Density-matrix bounds for doublet CrC⁺ as its bond stretches, (7e, 9o)

The bond length is set to r = 1.3, 1.55, 1.9, 2.2, 2.6 and 3.1 Å. At each point H is the Coulomb Hamiltonian of 7 electrons in the 9 natural orbitals of a ²A₁ CASSCF/def2-SVP solution, with 11 inner orbitals (7 a₁, 2 b₁, 2 b₂) kept full. The orbitals are instead those of ²A₂ at 2.2, 2.6 and 3.1 Å. This finite model is defined by its integrals in double precision, and its lower bounds say nothing about the continuum.

Orbitals at 1.55 Å (C2v labels; main atomic weights; outer means beyond the valence shells):
1 (a₁): σ; Cr 3d 61%, C 2p 33%
2 (b₁), 3 (b₂): π; Cr 3d 62%, C 2p 37%
4 (a₁): Cr 3dδ
5 (b₁), 6 (b₂): π*; C 2p 60%, Cr 3d 36%
7 (a₁): σ*; C 2p 64%, Cr 3d 31%
8 (a₂): Cr 3dδ
9 (a₁): outer Cr dδ

E(r) is H's lowest doublet eigenvalue, in millihartree (mEh) from −1080.400 hartree. The correlation energy will mean its depth below Φ, the high-spin determinant of these orbitals with most weight in that state (or the lowest, where none has any). How do the lower bounds hold up along this path, and what do they prove about its shape?

Energy bounds are rounded outwards (lower ones down, upper ones up). The gaps and percentages that follow come from the printed numbers.

⟨H⟩ is linear in the one- and two-electron density matrices (the moments), so its minimum under conditions that every state obeys is a lower bound, here certified in interval arithmetic. The minimizing moments are called the optimum. With annihilators a, occupations n = a†a and their total N, ⟨B†B⟩ ≥ 0 for any linear combination B of monomials aa (D), a†a† (Q) or a†a (G). For aaa (T1) or a†aa (T2), the three-electron terms cancel in ⟨B†B + BB†⟩ ≥ 0. T2′ is ⟨B†B + CC†⟩ ≥ 0, where C is of type a†aa and B adds single annihilators to it. The moments are averaged over the doublet (Ψ's below, too), and obey the sum rules ⟨S²⟩ = 3/4 and ⟨X(N − 7)⟩ = 0 for X = 1 or a†a.

Full CI gives the trial state Ψ, which is numerically exact, so the gaps below are the lower bounds' own slack.
r | state | natural occupations | weight of Φ | correlation energy | E ≤
1.3 Å | ²A₁ | 1.95 1.92 1.92 1.00 0.08 0.08 0.04 0.01 0.01 | 0.90 | 192 | −184.68
1.55 Å | ²A₁ | 1.88 1.85 1.85 1.00 0.14 0.14 0.11 0.02 0.01 | 0.80 | 267 | −266.88
1.9 Å | ²A₁ | 1.65 1.65 1.64 1.00 0.35 0.34 0.34 0.02 0.00 | 0.52 | 375 | −239.0
2.2 Å | ²A₂ | 1.33 1.33 1.00 1.00 1.00 0.67 0.67 0.00 0.00 | < 0.01 | 354 | −216.89
2.6 Å | ²A₂ | 1.19 1.19 1.01 1.00 0.99 0.81 0.81 0.00 0.00 | 0.07 | 689 | −165.41
3.1 Å | ²A₂ | 1.06 1.06 1.05 1.00 0.94 0.94 0.94 0.01 0.00 | 0.05 | 680 | −137.376
At 1.9 Å, 2.2 Å, 2.6 Å and 3.1 Å, Φ is a poor reference. It may lie well above the Hartree–Fock determinant, which would make the relative gaps there look smaller.

Lower bounds, with each gap as a share of the correlation energy:
r | DQ | DQG | DQG+T1 | DQG+T1+T2′
1.3 Å | −1503 (687%) | −208.4 (12%) | −202.66 (9.4%) | −186.84 (1.1%)
1.55 Å | −2052 (669%) | −312.4 (17%) | −303.4 (14%) | −272.87 (2.2%)
1.9 Å | −2433 (585%) | −317.4 (21%) | −306.2 (18%) | −264.0 (6.7%)
2.2 Å | −2783 (725%) | −242.1 (7.1%) | −235.12 (5.1%) | −223.88 (2.0%)
2.6 Å | −3091 (425%) | −193.0 (4.0%) | −186.3 (3.0%) | −174.50 (1.3%)
3.1 Å | −3045 (428%) | −170.8 (4.9%) | −162.8 (3.7%) | −139.077 (0.25%)
mean seconds | 0.2 | 0.2 | 0.6 | 5.1

Next is the DQG optimum, uncertified. An eigenvalue is the least value of a condition's mean square over B with coefficients of norm 1 (– if above −10⁻⁵). At 1.3 Å, 1.55 Å, 1.9 Å and 3.1 Å another doublet is so close that the optimum may resemble a mixture of states.
r | DQG gap | largest difference from Ψ's occupations | T1 eigenvalue | T2 eigenvalue | gap closed by T1
1.3 Å | 23.72 | 0.051 | −0.012 | −0.024 | 24%
1.55 Å | 45.52 | 0.43 | −0.031 | −0.047 | 20%
1.9 Å | 78.4 | 0.76 | −0.079 | −0.095 | 14%
2.2 Å | 25.21 | 0.12 | −0.062 | −0.10 | 28%
2.6 Å | 27.59 | 0.16 | −0.077 | −0.13 | 24%
3.1 Å | 33.424 | 0.41 | −0.10 | −0.17 | 24%

At 1.55 Å, Ψ has the leading weights |222100000⟩ 0.800, |202120000⟩ 0.024, |220102000⟩ 0.024 (digits are occupations of that point's natural orbitals, in order). The DQG optimum violates T2, for example on orbitals 1 [σ], 4 [Cr 3dδ], 7 [σ*] and 8 [Cr 3dδ]. Take B₁ = a†₄↓a₇↑a₄↑, B₂ = a†₈↓a₈↑a₇↑ and B₃ = a†₇↓a₇↑a₁↑ (braces are anticommutators).
rounded mean of | Ψ | DQG
{B₁†, B₁} = n₄↑(1−n₄↓)n₇↑ + (1−n₄↑)n₄↓(1−n₇↑) = n₄↓ − n₄↑n₄↓ + n₄↑n₇↑ − n₄↓n₇↑ | 0.491 | 0.378
{B₂†, B₂} = n₇↑n₈↑(1−n₈↓) + (1−n₇↑)(1−n₈↑)n₈↓ | 0.004 | 0.207
{B₃†, B₃} = n₁↑n₇↑(1−n₇↓) + (1−n₁↑)(1−n₇↑)n₇↓ | 0.010 | 0.015
{B₁†, B₂} = −[n₇↑ + (1−n₇↑)]a†₄↑a†₈↓a₈↑a₄↓ = −a†₄↑a†₈↓a₈↑a₄↓ | 0.000 | −0.024
{B₁†, B₃} = −[n₇↑ + (1−n₇↑)]a†₄↑a†₇↓a₄↓a₁↑ = −a†₄↑a†₇↓a₄↓a₁↑ | −0.042 | −0.081
{B₂†, B₃} = −[n₇↑ + (1−n₇↑)]a†₇↓a†₈↑a₈↓a₁↑ = −a†₇↓a†₈↑a₈↓a₁↑ | 0.000 | 0.045
For B = B₁ − B₂ + 4B₃, the last column gives ⟨B†B + BB†⟩ = 0.378 + 0.207 + 16×0.015 + 2×0.024 − 8×0.081 − 8×0.045 = −0.135, against 0.319 in Ψ. Alone, this 3×3 block gives E ≥ −312.1, closing 0.7% of the gap.

That optimum also violates T1, for example on orbitals 2, 3 [π], 4 [Cr 3dδ], 6 [π*] and 8 [Cr 3dδ]. Take B₁ = a₈↑a₆↑a₄↑ and B₂ = a₆↑a₃↑a₂↑.
rounded mean of | Ψ | DQG
{B₁†, B₁} = n₄↑n₆↑n₈↑ + (1−n₄↑)(1−n₆↑)(1−n₈↑) = 1 − n₄↑ − n₆↑ − n₈↑ + n₄↑n₆↑ + n₄↑n₈↑ + n₆↑n₈↑ | 0.460 | 0.391
{B₂†, B₂} = n₂↑n₃↑n₆↑ + (1−n₂↑)(1−n₃↑)(1−n₆↑) | 0.007 | 0.000
{B₁†, B₂} = −[n₆↑ + (1−n₆↑)]a†₄↑a†₈↑a₃↑a₂↑ = −a†₄↑a†₈↑a₃↑a₂↑ | −0.019 | −0.078
In the last column B₂ has a mean square of about zero, which by Cauchy–Schwarz leaves no room for such a cross term. For B = B₁ + 4B₂, ⟨B†B + BB†⟩ = 0.391 + 16×0.000 − 8×0.078 = −0.233, against 0.420 in Ψ. Alone, this 2×2 block gives E ≥ −312.2, closing 0.4% of the gap.

At 1.9 Å, where the DQG gap is largest in mEh, Ψ has the leading weights |222100000⟩ 0.518, |220120000⟩ 0.046, |022102000⟩ 0.042. The DQG optimum violates T2, for example on orbitals 1, 2 [π] and 6, 7 [π*]. Take B₁ = a†₁↓a₂↓a₂↑ and B₂ = a†₆↓a₇↓a₂↑.
rounded mean of | Ψ | DQG
{B₁†, B₁} = (1−n₁↓)n₂↑n₂↓ + n₁↓(1−n₂↑)(1−n₂↓) = n₁↓ − n₁↓n₂↑ − n₁↓n₂↓ + n₂↑n₂↓ | 0.173 | 0.287
{B₂†, B₂} = n₂↑(1−n₆↓)n₇↓ + (1−n₂↑)n₆↓(1−n₇↓) | 0.053 | 0.025
{B₁†, B₂} = [n₂↑ + (1−n₂↑)]a†₂↓a†₆↓a₇↓a₁↓ = a†₂↓a†₆↓a₇↓a₁↓ | 0.077 | 0.109
In the last column the cross term's size exceeds the Cauchy–Schwarz limit √(0.287×0.025) = 0.085. For B = B₁ − 2B₂, ⟨B†B + BB†⟩ = 0.287 + 4×0.025 − 4×0.109 = −0.049, against 0.077 in Ψ. Alone, this 2×2 block gains next to nothing.

That optimum also violates T1, for example on orbitals 1, 2 [π] and 7 [π*]. For B = a₇↑a₂↑a₁↑, {B†, B} = n₁↑n₂↑n₇↑ + (1−n₁↑)(1−n₂↑)(1−n₇↑) = 1 − n₁↑ − n₂↑ − n₇↑ + n₁↑n₂↑ + n₁↑n₇↑ + n₂↑n₇↑ has the mean 0.030 in Ψ, but −0.016 in that optimum. Alone, this inequality gains next to nothing.

At 3.1 Å, Ψ has the leading weights |111111100⟩ 0.060, |112101100⟩ 0.056, |211111000⟩ 0.055. The DQG optimum violates T2, for example on orbitals 2 [π], 4 [Cr 3dδ] and 6 [π*]. Take B₁ = a†₄↓a₂↓a₂↑, B₂ = a†₄↑a₆↑a₂↑ and B₃ = a†₄↓a₆↓a₂↑.
rounded mean of | Ψ | DQG
{B₁†, B₁} = n₂↑n₂↓(1−n₄↓) + (1−n₂↑)(1−n₂↓)n₄↓ = n₄↓ + n₂↑n₂↓ − n₂↑n₄↓ − n₂↓n₄↓ | 0.315 | 0.352
{B₂†, B₂} = n₂↑(1−n₄↑)n₆↑ + (1−n₂↑)n₄↑(1−n₆↑) | 0.165 | 0.078
{B₃†, B₃} = n₂↑(1−n₄↓)n₆↓ + (1−n₂↑)n₄↓(1−n₆↓) | 0.065 | 0.060
{B₁†, B₂} = [n₂↑ + (1−n₂↑)]a†₂↓a†₄↑a₆↑a₄↓ = a†₂↓a†₄↑a₆↑a₄↓ | 0.207 | 0.146
{B₁†, B₃} = [n₂↑(1−n₄↓) − (1−n₂↑)n₄↓]a†₂↓a₆↓ = (n₂↑ − n₄↓)a†₂↓a₆↓ | 0.109 | 0.083
{B₂†, B₃} = −[n₂↑ + (1−n₂↑)]a†₄↓a†₆↑a₆↓a₄↑ = −a†₄↓a†₆↑a₆↓a₄↑ | 0.044 | −0.035
For B = B₁ − 2B₂ − 2B₃, the last column gives ⟨B†B + BB†⟩ = 0.352 + 4×0.078 + 4×0.060 − 4×0.146 − 4×0.083 − 8×0.035 = −0.292, against 0.323 in Ψ. Alone, this 3×3 block gains next to nothing.

One point's lower bound and another's upper bound enclose E(3.1 Å) − E(1.55 Å), which the trial energies put at 129.504.
conditions | at least | at most | width over that
DQG | −170.8 − (−266.88) = 96.08 | −137.376 − (−312.4) = 175.024 | 61%
DQG+T1 | −162.8 − (−266.88) = 104.08 | −137.376 − (−303.4) = 166.024 | 48%
DQG+T1+T2′ | −139.077 − (−266.88) = 127.803 | −137.376 − (−272.87) = 135.494 | 5.9%
DQG+T1+T2′ proves that 1.55 Å is the lowest of these points in this orbital space, whereas DQG+T1 cannot rule out 1.9 Å.